Is the CCSD density matrix that of any state? BeCH₂ with C–H at 1.6 Å, (6e, 8o)

The model geometry is Cs, with these bond lengths in Å: Be–C 1.58; each C–H 1.10. Angles: H1–C–H2 112°, H1–C–Be 119°. From there C–H1 and C–H2 are set to 1.6 Å, the pieces moving rigidly. H is the Coulomb Hamiltonian of 6 electrons in the 8 natural orbitals of a ¹A′ CASSCF/cc-pVDZ solution, with 3 inner orbitals (3 a′) kept full. This finite model is defined by its integrals in double precision, and its lower bounds say nothing about the continuum.

Orbitals (Cs labels; main atomic weights; outer means beyond the valence shells):
1 (a′): σ(C–H); H 1s 44%, C 2p 41%
2 (a″): σ(C–H); H 1s 51%, C 2p 48%
3 (a′): mixed; C 2p 44%, Be 2s 35%
4 (a′): mixed; C 2p 50%, Be 2s 33%
5 (a′): σ*(C–H); H 1s 55%, C 2p 30%
6 (a″): σ*(C–H); C 2p 50%, H 1s 49%
7 (a′): partly outer C p
8 (a″): partly outer

The determinant Φ with occupations |22200000⟩ lies at −53.3211 hartree. E is H's lowest singlet eigenvalue, in millihartree (mEh) from there, and −E will be called the correlation energy. Which positivity conditions do the CCSD moments break, and does that take the CCSD energy below E?

Energy bounds are rounded outwards (lower ones down, upper ones up), and the Hartree–Fock, MP2, CCSD and CCSD(T) energies towards E. The bounds' gaps, and the percentages that follow, come from the printed numbers.

⟨H⟩ is linear in the one- and two-electron density matrices (the moments), so its minimum under conditions that every state obeys is a lower bound, here certified in interval arithmetic. The minimizing moments are called the optimum. With annihilators a, occupations n = a†a and their total N, ⟨B†B⟩ ≥ 0 for any linear combination B of monomials aa (D), a†a† (Q) or a†a (G). For aaa (T1) or a†aa (T2), the three-electron terms cancel in ⟨B†B + BB†⟩ ≥ 0. The moments are spin-invariant, and obey the sum rules ⟨X(N − 6)⟩ = ⟨XS_z⟩ = 0 for X = 1 or a†a.

Full CI (606 ¹A′ functions) gives a state Ψ with the leading weights |22200000⟩ 0.585, |22020000⟩ 0.314, |11201100⟩ 0.020, |11021100⟩ 0.011, |02202000⟩ 0.011, |12111000⟩ 0.0099. Ψ proves E ≤ −183.142 and is numerically exact, so a lower bound's gap to that is its own slack. MP2, CCSD (iterated from the CISD amplitudes) and CCSD(T) are floating-point values for the same H, on the restricted Hartree–Fock solution that Φ relaxes to. Its HOMO–LUMO gap is 0.24 hartree. In mEh from Φ, it lies at −11.171, MP2 at −109.850, CCSD at −178.631 and CCSD(T) at −186.365.

The CCSD moments are symmetrized matrix elements between its left (Λ) and right states. They obey the sum rules and give its energy, but since the two states differ, squares need not be positive. Like the optima, they are uncertified. In this selection, n with no arrow counts both spins, and S is an orbital's spin.
rounded mean of | Ψ | CCSD | DQG+T1+T2 | DQG
n₁ | 1.910 | 1.906 | 1.908 | 1.891
n₂ | 1.907 | 1.906 | 1.906 | 1.904
n₃ | 1.291 | 1.305 | 1.291 | 1.291
n₄ | 0.702 | 0.691 | 0.702 | 0.700
n₅ | 0.100 | 0.103 | 0.101 | 0.109
n₆ | 0.078 | 0.081 | 0.079 | 0.084
n₇ | 0.007 | 0.003 | 0.007 | 0.010
n₈ | 0.006 | 0.005 | 0.006 | 0.012
a†₄↑a†₄↓a₃↓a₃↑ | −0.465 | −0.462 | −0.464 | −0.470
a†₅↑a†₅↓a₁↓a₁↑ | −0.129 | −0.133 | −0.130 | −0.146
a†₆↑a†₆↓a₂↓a₂↑ | −0.121 | −0.124 | −0.122 | −0.138
S₅·S₆ | −0.024 | −0.025 | −0.024 | −0.027
S₁·S₂ | −0.023 | −0.025 | −0.024 | −0.021

An eigenvalue is the least value of a condition's mean square over B with coefficients of norm 1. For the CCSD moments:
condition | eigenvalue | its operator B
D | −0.0030 | 0.67 a₅↓a₄↑ − 0.67 a₅↑a₄↓ − 0.14 a₄↓a₄↑ + 0.13 a₇↓a₁↑ − 0.13 a₇↑a₁↓ + …
Q | −0.0029 | 0.66 a†₁↑a†₃↓ − 0.66 a†₁↓a†₃↑ + 0.23 a†₁↑a†₁↓ + 0.11 a†₂↑a†₂↓ + 0.10 a†₄↑a†₅↓ + …
G | −0.0045 | 0.62 a†₁↑a₅↓ + 0.54 a†₂↑a₆↓ − 0.47 a†₃↑a₄↓ + 0.25 a†₄↑a₃↓ − 0.12 a†₅↑a₁↓ + …
T1 | −0.0032 | 0.62 a₇↑a₃↓a₁↑ − 0.61 a₇↑a₃↑a₁↓ + 0.19 a₅↑a₄↓a₃↑ − 0.18 a₅↑a₃↓a₃↑ + 0.15 a₇↑a₁↓a₁↑ + …
T2 | −0.020 | 0.56 a†₃↓a₄↓a₄↑ − 0.45 n₄↑a₃↑ − 0.44 n₄↓a₃↑ + 0.30 n₃↓a₃↑ − 0.19 n₅↓a₃↑ + …

CCSD violates D, for example on orbitals 3, 4 [mixed]. Take B₁ = a₃↓a₃↑ and B₂ = a₄↓a₄↑.
rounded mean of | Ψ | CCSD
B₁†B₁ = n₃↑n₃↓ | 0.6342 | 0.6380
B₂†B₂ = n₄↑n₄↓ | 0.3416 | 0.3330
B₁†B₂ = a†₃↑a†₃↓a₄↓a₄↑ | −0.4648 | −0.4623
In the last column the cross term's size exceeds the Cauchy–Schwarz limit √(0.6380×0.3330) = 0.4609. For B = 3B₁ + 4B₂, ⟨B†B⟩ = 9×0.6380 + 16×0.3330 − 24×0.4623 = −0.0252, against 0.0182 in Ψ.

CCSD violates Q, for example on orbitals 1 [σ(C–H)], 3, 4 [mixed] and 5 [σ*(C–H)]. Take B₁ = a†₄↑a†₅↓, B₂ = a†₄↓a†₅↑ and B₃ = a†₁↑a†₃↓.
rounded mean of | Ψ | CCSD
B₁†B₁ = (1−n₄↑)(1−n₅↓) = 1 − n₄↑ − n₅↓ + n₄↑n₅↓ | 0.6192 | 0.6095
B₂†B₂ = (1−n₄↓)(1−n₅↑) = 1 − n₄↓ − n₅↑ + n₄↓n₅↑ | 0.6192 | 0.6095
B₃†B₃ = (1−n₁↑)(1−n₃↓) = 1 − n₁↑ − n₃↓ + n₁↑n₃↓ | 0.0200 | 0.0072
B₁†B₂ = a₅↓a₄↑a†₄↓a†₅↑ = a†₄↓a†₅↑a₅↓a₄↑ | −0.0041 | −0.0056
B₁†B₃ = a₅↓a₄↑a†₁↑a†₃↓ = a†₁↑a†₃↓a₅↓a₄↑ | −0.0519 | −0.0623
B₂†B₃ = a₅↑a₄↓a†₁↑a†₃↓ = a†₁↑a†₃↓a₅↑a₄↓ | 0.0328 | 0.0333
For B = 2B₁ − B₂ + 17B₃, the last column gives ⟨B†B⟩ = 4×0.6095 + 0.6095 + 289×0.0072 + 4×0.0056 − 68×0.0623 − 34×0.0333 = −0.2179, against 4.2480 in Ψ.

CCSD violates G, for example on orbitals 1 [σ(C–H)], 3, 4 [mixed] and 5 [σ*(C–H)]. Take B₁ = a†₅↑a₃↑, B₂ = a†₅↓a₃↓ and B₃ = a†₁↑a₄↑.
rounded mean of | Ψ | CCSD
B₁†B₁ = n₃↑(1−n₅↑) = n₃↑ − n₃↑n₅↑ | 0.6161 | 0.6076
B₂†B₂ = n₃↓(1−n₅↓) = n₃↓ − n₃↓n₅↓ | 0.6161 | 0.6076
B₃†B₃ = (1−n₁↑)n₄↑ = n₄↑ − n₁↑n₄↑ | 0.0184 | 0.0061
B₁†B₂ = a†₃↑a₅↑a†₅↓a₃↓ = −a†₃↑a†₅↓a₅↑a₃↓ | 0.0026 | 0.0044
B₁†B₃ = a†₃↑a₅↑a†₁↑a₄↑ = a†₁↑a†₃↑a₅↑a₄↑ | −0.0191 | −0.0290
B₂†B₃ = a†₃↓a₅↓a†₁↑a₄↑ = a†₁↑a†₃↓a₅↓a₄↑ | −0.0519 | −0.0623
For B = B₁ + 2B₂ + 16B₃, the last column gives ⟨B†B⟩ = 0.6076 + 4×0.6076 + 256×0.0061 + 4×0.0044 − 32×0.0290 − 64×0.0623 = −0.2980, against 3.8685 in Ψ.

CCSD violates T1, for example on orbitals 1 [σ(C–H)], 3, 4 [mixed], 5 [σ*(C–H)] and 7 [partly outer C p]. Take B₁ = a₇↑a₅↓a₄↑, B₂ = a₇↑a₅↑a₄↓ and B₃ = a₇↑a₃↑a₁↓ (braces are anticommutators).
rounded mean of | Ψ | CCSD
{B₁†, B₁} = n₄↑n₅↓n₇↑ + (1−n₄↑)(1−n₅↓)(1−n₇↑) = 1 − n₄↑ − n₅↓ − n₇↑ + n₄↑n₅↓ + n₄↑n₇↑ + n₅↓n₇↑ | 0.6170 | 0.6083
{B₂†, B₂} = n₄↓n₅↑n₇↑ + (1−n₄↓)(1−n₅↑)(1−n₇↑) | 0.6176 | 0.6081
{B₃†, B₃} = n₁↓n₃↑n₇↑ + (1−n₁↓)(1−n₃↑)(1−n₇↑) | 0.0190 | 0.0069
{B₁†, B₂} = [n₇↑ + (1−n₇↑)]a†₄↑a†₅↓a₅↑a₄↓ = a†₄↑a†₅↓a₅↑a₄↓ | −0.0041 | −0.0056
{B₁†, B₃} = [n₇↑ + (1−n₇↑)]a†₄↑a†₅↓a₃↑a₁↓ = a†₄↑a†₅↓a₃↑a₁↓ | 0.0328 | 0.0333
{B₂†, B₃} = [n₇↑ + (1−n₇↑)]a†₄↓a†₅↑a₃↑a₁↓ = a†₄↓a†₅↑a₃↑a₁↓ | −0.0519 | −0.0623
For B = B₁ − 2B₂ − 16B₃, the last column gives ⟨B†B + BB†⟩ = 0.6083 + 4×0.6081 + 256×0.0069 + 4×0.0056 − 32×0.0333 − 64×0.0623 = −0.2233, against 3.5966 in Ψ.

CCSD violates T2, for example on orbitals 2 [σ(C–H)] and 3, 4 [mixed]. Take B₁ = a†₃↓a₄↓a₄↑, B₂ = n₂↑a₃↑, B₃ = n₄↑a₃↑ and B₄ = n₄↓a₃↑, with {B₁†, B₂} = 0.
rounded mean of | Ψ | CCSD
{B₁†, B₁} = (1−n₃↓)n₄↑n₄↓ + n₃↓(1−n₄↑)(1−n₄↓) = n₃↓ − n₃↓n₄↑ − n₃↓n₄↓ + n₄↑n₄↓ | 0.9777 | 0.9726
{B₂†, B₂} = n₂↑n₃↑ + n₂↑(1−n₃↑) | 0.9535 | 0.9531
{B₃†, B₃} = n₃↑n₄↑ + (1−n₃↑)n₄↑ | 0.3512 | 0.3455
{B₄†, B₄} = n₃↑n₄↓ + (1−n₃↑)n₄↓ | 0.3512 | 0.3455
{B₁†, B₃} = a†₄↑a₄↑a₃↑a†₄↑a†₄↓a₃↓ = −a†₄↑a†₄↓a₃↓a₃↑ | 0.4648 | 0.4623
{B₁†, B₄} = a†₄↓a₄↓a₃↑a†₄↑a†₄↓a₃↓ = −a†₄↑a†₄↓a₃↓a₃↑ | 0.4648 | 0.4623
{B₂†, B₃} = n₂↑n₃↑n₄↑ + n₂↑(1−n₃↑)n₄↑ = n₂↑n₄↑ | 0.3338 | 0.3419
{B₂†, B₄} = n₂↑n₃↑n₄↓ + n₂↑(1−n₃↑)n₄↓ = n₂↑n₄↓ | 0.3352 | 0.3448
{B₃†, B₄} = n₃↑n₄↑n₄↓ + (1−n₃↑)n₄↑n₄↓ = n₄↑n₄↓ | 0.3416 | 0.3330
For B = 3B₁ + 2B₂ − 3B₃ − 3B₄, the last column gives ⟨B†B + BB†⟩ = 9×0.9726 + 4×0.9531 + 9×0.3455 + 9×0.3455 − 18×0.4623 − 18×0.4623 − 12×0.3419 − 12×0.3448 + 18×0.3330 = −0.1044, against 0.3229 in Ψ.

The lower bounds L are:
conditions | L | gap over −E | seconds
DQ | −577.384 | 215% | 0.1
DQG | −196.354 | 7.2% | 0.2
DQG+T1 | −190.333 | 3.9% | 0.5
DQG+T1+T2 | −183.763 | 0.34% | 3.7
Each comes with an identity ⟨H⟩ − L = a sum of squares, which holds for any moments that obey the sum rules. Split by condition, the certificates found give, in mEh:
certificate | moments | D | Q | G | T1 | T2 | rounding | ⟨H⟩ − L
DQ | Ψ | 272.014 | 122.227 | – | – | – | 0.001 | 394.242
DQ | CCSD | 278.871 | 119.882 | – | – | – | 0.000 | 398.753
DQG | Ψ | 4.358 | 0.433 | 8.421 | – | – | 0.000 | 13.212
DQG | CCSD | 4.115 | 0.290 | 13.318 | – | – | 0.000 | 17.723
DQG+T1 | Ψ | 1.715 | 0.000 | 3.000 | 2.475 | – | 0.001 | 7.191
DQG+T1 | CCSD | 1.721 | 0.000 | 7.901 | 2.080 | – | 0.000 | 11.702
DQG+T1+T2 | Ψ | 0.031 | 0.006 | 0.154 | 0.030 | 0.399 | 0.001 | 0.621
DQG+T1+T2 | CCSD | −0.206 | −0.003 | 1.489 | 0.086 | 3.766 | 0.000 | 5.132

CCSD is at least 4.511 mEh above E (about 2.5% of −E), although no state has its moments. Only DQG+T1+T2 shows that CCSD(T) is below E, and puts it at least 2.602 mEh below (about 1.4% of −E). MP2 is at least 73.292 mEh above E (about 40% of −E).